Casimir bounds for Fe₈ as a sulfide-bridged singly bridged double cubane

Sites 1, 2, 3, 5, 6 are Fe³⁺ (s = 5/2); sites 4, 7, 8 are Fe²⁺ (s = 2). H = Σ J Sᵢ·Sⱼ over 13 bonds (model values, cm⁻¹):
J = 400 on 1–2, 1–3, 2–3, 5–6
J = 200 on 1–4, 2–4, 3–4
J = 150 on 4–5, 5–7, 5–8, 6–7, 6–8
J = 100 on 7–8
Bound E₀, the lowest of its 972,000 energies, by splitting H into solvable pieces.

Bounds are rounded outwards (lower ones down, upper ones up). Gaps, the slack and its shares come from the printed numbers.

If H is a sum of pieces, E₀ is at least the sum of their lowest eigenvalues. S(A) sums the spins on the sites A, so S(A)² = Σ s(s+1) + 2Σ Sᵢ·Sⱼ. Two such spins of sizes a and b, coupled to c (written a ⊗ b → c), have S(A)·S(B) = [c(c+1) − a(a+1) − b(b+1)]/2. Images are under the 12 symmetries generated by (2 3), (1 2) and (7 8).

Minimizing each bond, E₀ ≥ −4×400×(5/2)×(5/2 + 1) − 3×200×2×(5/2 + 1) − 5×150×2×(5/2 + 1) − 100×2×(2 + 1) = −24050. That would need S₄·S(1,2,3,5) = −4×7 = −28, below its minimum −22.

A star is a site with some of its neighbours. A linear program shares the couplings among stars:
  150 S₅·S(4,6,7,8) ≥ −150×(5/2)×(17/2 + 1) = −3562.5
  200 S₁·S(2,3,4) ≥ −200×(5/2)×(7 + 1) = −4000; likewise S₂·S(1,3,4) and S₃·S(1,2,4)
  125 S₆·S(5,7) ≥ −125×(5/2)×(9/2 + 1) = −1718.75; likewise S₆·S(5,8)
  25 S₇·S(6,8) ≥ −25×2×(9/2 + 1) = −275; likewise S₈·S(6,7)
  50 S₇·S₈ ≥ −50×2×(2 + 1) = −300
Pairs in several pieces get their full J: 2×200 = 400 on 1–2; 150 + 2×125 = 400 on 5–6; 125 + 25 = 150 on 6–7; 50 + 2×25 = 100 on 7–8 (and pairs equivalent by symmetry). So E₀ ≥ −3562.5 − 3×4000 − 2×1718.75 − 2×275 − 300 = −19850. No weights do better: ⟨Sᵢ·Sⱼ⟩ = −43/6 on 1–2, 1–3, 2–3; −17/3 on 1–4, 2–4, 3–4; −5 on 4–5, 5–7, 5–8, 6–7, 6–8; −8.75 on 5–6; −6 on 7–8 obeys all such inequalities at this energy. But it makes S(1,2,3,4)² = 32.25 + 2×(−3×43/6 − 3×17/3) = −44.75, below its minimum 0.75.

Adding triangles and tetrahedra:
  100 S(1,2,3,4)² ≥ 100×(1/2)×(3/2) = 75
  50 S(5,6,7,8)² ≥ 0
  100 S(1,2,3)² ≥ 100×(1/2)×(3/2) = 75
  150 S₅·S(4,6) ≥ −150×(5/2)×(9/2 + 1) = −2062.5
  25 S(5,6,7)² ≥ 0; likewise S(5,6,8)²
  50 S₅·S₆ ≥ −50×(5/2)×(5/2 + 1) = −437.5
Pairs in several pieces get their full J: 2×200 = 400 on 1–2; 150 + 100 + 3×50 = 400 on 5–6; 100 + 50 = 150 on 5–7, 6–7 (and pairs equivalent by symmetry). Subtract the squares' s(s+1) terms, 800×8.75 + 250×6 = 8500. So E₀ ≥ 75 + 75 − 2062.5 − 437.5 − 8500 = −10850. Bicliques such as S(1,2)·S(3,4) gain nothing.

S(A)², S(B)² and S(A)·S(B) commute, so mixed pieces are solvable too, bonded or not:
  200 S₄·S(1,2,3) + 200 S(1,2,3)² is least at 2 ⊗ 3/2 → 1/2: 200×(−4.5) + 200×3.75 = −150
  150 S(5,6)·S(7,8) + 125 S(5,6)² + 50 S(7,8)² is least at 0 ⊗ 0 → 0: 150×0 + 125×0 + 50×0 = 0
  150 S₅·S(4,6) ≥ −150×(5/2)×(9/2 + 1) = −2062.5
Pairs in several pieces get their full J: 250 + 150 = 400 on 5–6. Subtract the squares' s(s+1) terms, 100×6 + 850×8.75 = 8037.5. So E₀ ≥ −150 − 2062.5 − 8037.5 = −10250.

Any state's mean energy bounds E₀ from above. A collinear state with 2, 3, 5, 7 down frustrates 1–4, 2–3, 5–7, 6–8 and gives −3×2500 − 2×1000 − 3×750 − 400 + 2×750 + 1000 + 2500 = −7150. In a coupled state Sᵢ acts as gᵢS(A) (projection theorem), with g = 1 at first. Joining A to B adds the energy K times the product S(A)·S(B), where K = Σ J gᵢgⱼ over the bonds between them:
  S₁ with S₂, 5/2 ⊗ 5/2 → 2: product (6 − 8.75 − 8.75)/2 = −5.75, K = 400, energy −2300; g scales by 1/2 and 1/2.
  S(1,2) with S₃, 2 ⊗ 5/2 → 1/2: product (0.75 − 6 − 8.75)/2 = −7, K = 2×400×(1/2) = 400, energy −2800; g scales by (6 − 7)/0.75 = −4/3 and 7/3.
  S(1,2,3) with S₄, 1/2 ⊗ 2 → 3/2: product (3.75 − 0.75 − 6)/2 = −1.5, K = 2×200×(−2/3) + 200×(7/3) = 200, energy −300; g scales by (0.75 − 1.5)/3.75 = −1/5 and 6/5.
  S(1,2,3,4) with S₆, 3/2 ⊗ 5/2 → 4: product (20 − 3.75 − 8.75)/2 = 3.75, K = 0, energy 0; g scales by (3.75 + 3.75)/20 = 3/8 and 5/8.
  S₇ with S₈, 2 ⊗ 2 → 0: product (0 − 6 − 6)/2 = −6, K = 100, energy −600.
  S(1,2,3,4,6) with S₅, 4 ⊗ 5/2 → 3/2: product (3.75 − 20 − 8.75)/2 = −12.5, K = 150×(9/20) + 400×(5/8) = 317.5, energy −3968.75.
So E₀ ≤ −2300 − 2800 − 300 − 600 − 3968.75 = −9968.75, with S = 3/2 carried by S(1…6).

method | certified E₀ | relative gap to −10039
13 bonds | ≥ −24050 | 140%
+ 46 stars | ≥ −19850 | 97.7%
+ 10 triangles and tetrahedra | ≥ −10850 | 8.1%
+ 6 bicliques | ≥ −10850 | 8.1%
3 pieces as above | ≥ −10250 | 2.1%
SDP, ⟨O†O⟩ ≥ 0 for O linear in the spins (12 moments, <0.1 s) | ≥ −10737 | 7.0%
SDP, O quadratic (116 moments, 0.1 s) | ≥ −10092 | 0.53%
collinear | ≤ −7150 | 29%
coupled | ≤ −9968 | 0.71%
matrix-product state (8 multiplets kept, S = 3/2, 2 s) | ≤ −10039 | 0

Uncertified ⟨Sᵢ·Sⱼ⟩, averaged over images, in the matrix-product state (coupled state in brackets): −4.25 (−4.25) on 1–2, −0.49 (−0.50) on 1–4, −5.12 (−5.63) on 4–5, −8.20 (−7.81) on 5–6, 0.00 (0.00) on 5–7, 0.00 (0.00) on 6–7, −6.00 (−6.00) on 7–8. The last split's slack, −10039 + 10250 = 211, divides among its pieces by how far their means in that state (from unrounded correlations) exceed their minima:
piece | mean | minimum | share with images
150 S(5,6)·S(7,8) + 125 S(5,6)² + 50 S(7,8)² | 137 | 0 | 65%
150 S₅·S(4,6) | −1998 | −2062.5 | 31%
200 S₄·S(1,2,3) + 200 S(1,2,3)² | −141.0 | −150 | 4%